A self-gravitating Bose mixture of 4 + 8 particles with masses 1 and 5

In the 3D continuum (ħ = 1), 4 bosons A of mass 1 and 8 bosons B of mass 5 attract through −g/r, with g = 1 for AA, 25 for BB and 5 for AB. Bound the lowest energy E at zero total momentum.

Final and intermediate bounds are rounded outwards (lower ones down, upper ones up). Gaps come from the printed bounds.

1. Sharing the kinetic energy. Give like pairs k = (pᵢ − pⱼ)/2, and unlike ones, with i in A, k = xpᵢ − ypⱼ, where x + y = 1. Each k is conjugate to its pair's separation, so if the kinetic energy is Σ ak², H is a sum of hydrogen atoms, each at least −g²/(4a). Let S and S′ be each species' sum of p², and ±Q its total momentum. Then Σ k² is (4S − Q²)/4 over AA, (8S′ − Q²)/4 over BB, and 8x²S + 4y²S′ + 2xyQ² over AB. Matching the kinetic energy fixes the three a. The best x below comes from a scan.
x = 5/6: (1/22)(4S − Q²)/4 + (1/22)(8S′ − Q²)/4 + (9/110)(50S/9 + S′/9 + 5Q²/18) = S/2 + S′/10,
so E ≥ −(6·1²/(1/22) + 28·25²/(1/22) + 32·5²/(9/110))/4 = −888547/9 ≥ −98800.
x = 0.9: (23/3610)(4S − Q²)/4 + (35/722)(8S′ − Q²)/4 + (55/722)(6.48S + S′/25 + 0.18Q²) = S/2 + S′/10,
so E ≥ −(6·1²/(23/3610) + 28·25²/(35/722) + 32·5²/(55/722))/4 ≥ −93200.

2. Local energy. For ψ > 0, E is at least the least Hψ/ψ (Barta). Take a product of e^(−cr) over pairs, with c = μg and μ the reduced mass. Every 1/r cancels, each pair leaves −c²/(2μ), and each angle leaves −w cos θ, with w the product of the corner's two c over its mass. Maximize each triangle's three angles together. With unit vectors eᵢ along the opposite sides, taken round the triangle, Σ wᵢ cos θᵢ = w₁w₂w₃(Σ 1/wᵢ² − |Σ eᵢ/wᵢ|²)/2. Drop the square, unless one 1/w outweighs the other two: then the maximum is on a line, the two larger w less the smallest. Here c = 1/2 for AA, 125/2 for BB and 25/6 for AB, and the pairs leave −6·(1/4) − 28·(3125/4) − 32·(125/12) = −133259/6.
Four triangles AAA: w = 1/4, 1/4, 1/4 give at most 3·(1/4)/2 = 0.375
48 triangles AAB: w = 25/12, 25/12, 125/36 give at most ((125/36)·(25/12)/(25/12) + (125/36)·(25/12)/(25/12) + (25/12)·(25/12)/(125/36))/2 ≤ 4.098
112 triangles ABB: w = 625/36, 625/12, 625/12 give at most 625/12 + 625/12 − 625/36 ≤ 86.81
56 triangles BBB: w = 3125/4, 3125/4, 3125/4 give at most 3·(3125/4)/2 ≤ 1172
So E ≥ −133259/6 − 4·0.375 − 48·4.098 − 112·86.81 − 56·1172 ≥ −97800.

3. Product states. Any state bounds E from above, by −V²/(4T) after the best dilation, where V is its attraction and T its kinetic energy less the centre of mass's. N particles of mass m add N(1/m − 1/44)⟨p²⟩/2 to T. Clouds from e^(−ar) and e^(−br) have ⟨1/r₁₂⟩ = ab(a² + 3ab + b²)/(a + b)³, which is 5a/8 at a = b. For e^(−ar²/2) and e^(−br²/2) it's 2√(ab/(π(a + b))). T is 43/22 of an A's ⟨p²⟩ plus 39/55 of a B's.
With A in e^(−r) and B in e^(−8r), T = 43/22 + (39/55)·64 = 5207/110 and V = 6·5·1/8 + 700·5·8/8 + 160·8·(1² + 3·8 + 8²)/9³ ≥ 3660.0. So E ≤ −3660.0²/(4·(5207/110)) ≤ −70700.
With A in e^(−r²/2) and B in e^(−20r²), T = 1.5·(43/22 + (39/55)·40) = 2001/44 and V = (2/√π)(6·√(1/2) + 700·√20 + 160·√(40/41)) ≥ 3715.4. So E ≤ −3715.4²/(4·(2001/44)) ≤ −75800.

Result: −93200 ≤ E ≤ −75800. Relative to the trial state's total binding, 75800, the gaps are 30.3% (shared kinetic energy at x = 5/6), 23.0% (shared kinetic energy at x = 0.9) and 29.0% (local energy).

Second case. 4 bosons A of mass 1 and 8 bosons B of mass 5 attract through −g/r, with g = 1 for AA, 1 for BB and 1 for AB.

1. Sharing the kinetic energy.
x = 5/6: (1/22)(4S − Q²)/4 + (1/22)(8S′ − Q²)/4 + (9/110)(50S/9 + S′/9 + 5Q²/18) = S/2 + S′/10,
so E ≥ −(6·1²/(1/22) + 28·1²/(1/22) + 32·1²/(9/110))/4 = −2563/9 ≥ −284.8.
x = 0.8: (53/810)(4S − Q²)/4 + (7/162)(8S′ − Q²)/4 + (55/648)(5.12S + 0.16S′ + 0.32Q²) = S/2 + S′/10,
so E ≥ −(6·1²/(53/810) + 28·1²/(7/162) + 32·1²/(55/648))/4 ≥ −279.2.

2. Local energy. Here c = 1/2 for AA, 5/2 for BB and 5/6 for AB, and the pairs leave −6·(1/4) − 28·(5/4) − 32·(5/12) = −299/6.
Four triangles AAA: w = 1/4, 1/4, 1/4 give at most 3·(1/4)/2 = 0.375
48 triangles AAB: w = 5/12, 5/12, 5/36 give at most 5/12 + 5/12 − 5/36 ≤ 0.6945
112 triangles ABB: w = 25/36, 5/12, 5/12 give at most ((25/36)·(5/12)/(5/12) + (25/36)·(5/12)/(5/12) + (5/12)·(5/12)/(25/36))/2 ≤ 0.8195
56 triangles BBB: w = 5/4, 5/4, 5/4 give at most 3·(5/4)/2 = 1.875
So E ≥ −299/6 − 4·0.375 − 48·0.6945 − 112·0.8195 − 56·1.875 = −21109/75 ≥ −281.5.

3. Product states. T is 43/22 of an A's ⟨p²⟩ plus 39/55 of a B's.
With A in e^(−3r) and B in e^(−7r), T = (43/22)·9 + (39/55)·49 = 5757/110 and V = 6·5·3/8 + 28·5·7/8 + 32·3·7·(3² + 3·3·7 + 7²)/10³ ≥ 215.06. So E ≤ −215.06²/(4·(5757/110)) ≤ −220.9.
With A in e^(−3r²/2) and B in e^(−7r²), T = 1.5·((43/22)·3 + (39/55)·14) = 5211/220 and V = (2/√π)(6·√(3/2) + 28·√7 + 32·√(42/17)) ≥ 148.63. So E ≤ −148.63²/(4·(5211/220)) ≤ −233.1.

Result: −279.2 ≤ E ≤ −233.1. Relative to the trial state's total binding, 233.1, the gaps are 22.2% (shared kinetic energy at x = 5/6), 19.8% (shared kinetic energy at x = 0.8) and 20.8% (local energy). Alone, each species' energy is at least −N²(N − 1)mg²/16 (Hall–Post), or −3 − 140 in all, so mixing gains at least 90.1.

Third case. 4 bosons A of mass 1 and 8 bosons B of mass 5 attract through −g/r, with g = 2 for AA, 1 for BB and 1 for AB.

1. Sharing the kinetic energy.
x = 5/6: (1/22)(4S − Q²)/4 + (1/22)(8S′ − Q²)/4 + (9/110)(50S/9 + S′/9 + 5Q²/18) = S/2 + S′/10,
so E ≥ −(6·2²/(1/22) + 28·1²/(1/22) + 32·1²/(9/110))/4 = −3454/9 ≥ −383.8.
x = 3/4: (47/490)(4S − Q²)/4 + (19/490)(8S′ − Q²)/4 + (22/245)(9S/2 + S′/4 + 3Q²/8) = S/2 + S′/10,
so E ≥ −(6·2²/(47/490) + 28·1²/(19/490) + 32·1²/(22/245))/4 ≥ −332.2.

2. Local energy. Here c = 1 for AA, 5/2 for BB and 5/6 for AB, and the pairs leave −6 − 28·(5/4) − 32·(5/12) = −163/3.
Four triangles AAA: w = 1, 1, 1 give at most 3·1/2 = 1.5
48 triangles AAB: w = 5/6, 5/6, 5/36 give at most 5/6 + 5/6 − 5/36 ≤ 1.528
112 triangles ABB: w = 25/36, 5/12, 5/12 give at most ((25/36)·(5/12)/(5/12) + (25/36)·(5/12)/(5/12) + (5/12)·(5/12)/(25/36))/2 ≤ 0.8195
56 triangles BBB: w = 5/4, 5/4, 5/4 give at most 3·(5/4)/2 = 1.875
So E ≥ −163/3 − 4·1.5 − 48·1.528 − 112·0.8195 − 56·1.875 ≥ −330.5.

3. Product states. T is 43/22 of an A's ⟨p²⟩ plus 39/55 of a B's.
With A in e^(−7r) and B in e^(−15r), T = (43/22)·49 + (39/55)·225 = 5617/22 and V = 12·5·7/8 + 28·5·15/8 + 32·7·15·(7² + 3·7·15 + 15²)/22³ ≥ 500.86. So E ≤ −500.86²/(4·(5617/22)) ≤ −245.6.
With A in e^(−r²/2) and B in e^(−2r²), T = 1.5·(43/22 + (39/55)·4) = 1581/220 and V = (2/√π)(12·√(1/2) + 28·√2 + 32·√0.8) ≥ 86.552. So E ≤ −86.552²/(4·(1581/220)) ≤ −260.6.

Result: −330.5 ≤ E ≤ −260.6. Relative to the trial state's total binding, 260.6, the gaps are 47.3% (shared kinetic energy at x = 5/6), 27.5% (shared kinetic energy at x = 3/4) and 26.8% (local energy). Alone, each species' energy is at least −N²(N − 1)mg²/16 (Hall–Post), or −12 − 140 in all, so mixing gains at least 108.6.